How much frustration a ferromagnet on a four-coordinated hexagonal net survives, J = (−1, −0.25, J₃)

Spins 1/2 sit on an infinite four-coordinated hexagonal net. Its 3D cell has twelve sites (A1 to A12), and A5(1,0,0) is A5 shifted by (1,0,0) cells. Each cell's 24 bonds form three symmetry classes:
class 1, J₁ = −1: A1–A5(1,0,0), A2–A10(1,1,0), A3–A6(0,−1,0), A4–A8(−1,−1,1), A7–A9(0,1,0), A11–A12(−1,0,1) (making dimers)
class 2, J₂ = −0.25: A1–A2, A1–A3, A2–A7, A3–A4, A4–A11, A5–A6, A5–A10, A6–A8(0,0,1), A7–A11(0,0,−1), A8–A12, A9–A10, A9–A12 (making chains)
class 3, J₃ > 0: A1–A9, A2–A12, A3–A10, A4–A5, A6–A11, A7–A8 (making dimers)
H = Σ J Sᵢ·Sⱼ counts each bond once, with ħ = 1. Bound J₃*, the largest J₃ at which the fully polarized state is a ground state.

Bounds are rounded outwards (lower ones down, upper ones up), and a tiny safety margin can shift even round values. Gaps and percentages come from the printed bounds.

Let p₁, p₂, p₃ average the singlet projector Π = 1/4 − S·S by class. A cell's energy exceeds the polarized state's by 6p₁ + 3p₂ − 6J₃p₃. Three spins obey aΠ₁₂ + bΠ₂₃ ≥ Π₁₃/(1/a + 1/b) for a, b > 0, like conductances in series. The path A1–A5(1,0,0)–A10(1,0,0)–A2(0,−1,0)–A7(0,−1,0)–A9 spans a class-3 bond. Sharing each ferromagnetic coupling among that path's symmetry copies gives 1/3 to each of its three class-1 bonds and 1/4 to each of its two class-2 bonds. So J₃* ≥ 1/(3 × 3 + 2 × 4) = 1/17.

To test a magnon, tilt the spins by small angles proportional to u = 1, 4, 4, 4, −1, −4, 4, −4, −4, −4, 1, −1 on A1, A2, A3, A4, A5, A6, A7, A8, A9, A10, A11, A12, changing sign with each step along the second axis. A bond's Π is then proportional to (Δu)², and by class Σ(Δu)² is 2 × 2² = 8, 8 × 3² = 72 and 4 × 5² + 2 × 8² = 228. So J₃* ≤ (8 + 0.25 × 72)/228 = 13/114 < 0.115.

This optimized state lies below the polarized one for J₃ over its entry, by interval arithmetic.
state | J₃* ≤
one magnon, with Bloch phases (120°, 120°, 0°) per cell | 0.101
A search for compact bound states of two, three or four magnons found none that beats one magnon.

Spread the coefficients of 6p₁ + 3p₂ − 6J₃p₃ over a cluster to make an operator W, perhaps with added terms whose weights cancel over equivalent places. If W ≥ 0, then summing its symmetry copies shows that no state lies below the polarized one, so J₃* ≥ J₃. Here are five of 25 clusters tried with tuned weights, each the best trade-off of bound and simplicity in its size range, except IV, picked as a weaker contrast:
I, a hexagon: A1, A9, A7(0,−1,0), A2(0,−1,0), A10(1,0,0), A5(1,0,0)
II, a hexagon with four of its twelve neighbours: A1, A9, A7(0,−1,0), A2(0,−1,0), A10(1,0,0), A5(1,0,0), A3, A12, A1(0,−1,0), A9(1,0,0)
III, a class-1 bond with its six neighbours and four further sites: A1, A5(1,0,0), A9, A4(1,0,0), A3, A10(1,0,0), A2, A6(1,0,0), A2(0,−1,0), A6(0,−1,0), A7(0,−1,0), A8(0,−1,1)
IV, a decagon with two of its 18 neighbours: A1, A2, A7, A9(0,1,0), A10(0,1,0), A2(−1,0,0), A1(−1,0,0), A5, A10, A9, A3, A12
V, a class-1 bond with its six neighbours and six further sites: A1, A5(1,0,0), A9, A4(1,0,0), A3, A10(1,0,0), A2, A6(1,0,0), A10, A3(1,0,0), A2(0,−1,0), A6(0,−1,0), A7(0,−1,0), A8(0,−1,1)
The table has the best J₃ at which a search by Newton's method certified each, to 0.001, with the number of free weights in brackets.
cluster | sites | equal weights | tuned weights | added pair terms | added four-site terms | gap relative to 0.101 | seconds
I | 6 | 0.058 | 0.058 (1) | none free | none free | 43% | 0.3
II | 10 | 0.030 | 0.058 (3) | 0.058 (6) | 0.058 (9) | 43% | 2
III | 12 | 0.045 | 0.058 (4) | 0.071 (11) | not run | 30% | 4
IV | 12 | 0.010 | 0.012 (5) | 0.012 (9) | not run | 88% | 2
V | 14 | 0.025 | 0.058 (6) | 0.076 (20) | not run | 25% | 35

At J₃ = 0.058, number the sites of I from 1 to 6 and share out these weights evenly:
Π, class 1, total 6: 4 over 1–6, 2–3; 2 over 4–5
Π, class 2, total 3: 3 over 3–4, 5–6
Π, class 3, total −0.348: −0.348 over 1–2
Interval Cholesky factorization proves W ≥ 0.0034 outside the polarized multiplet, where it vanishes, so J₃* ≥ 0.058.

The best lower bound is the table's entry for V with added pair terms, whose certificate isn't printed. So 0.076 ≤ J₃* ≤ 0.101. Cluster V closes 41% of the distance from 1/17 to 0.101. No state tried beats the single magnon's 0.101, but the bounds leave room for one.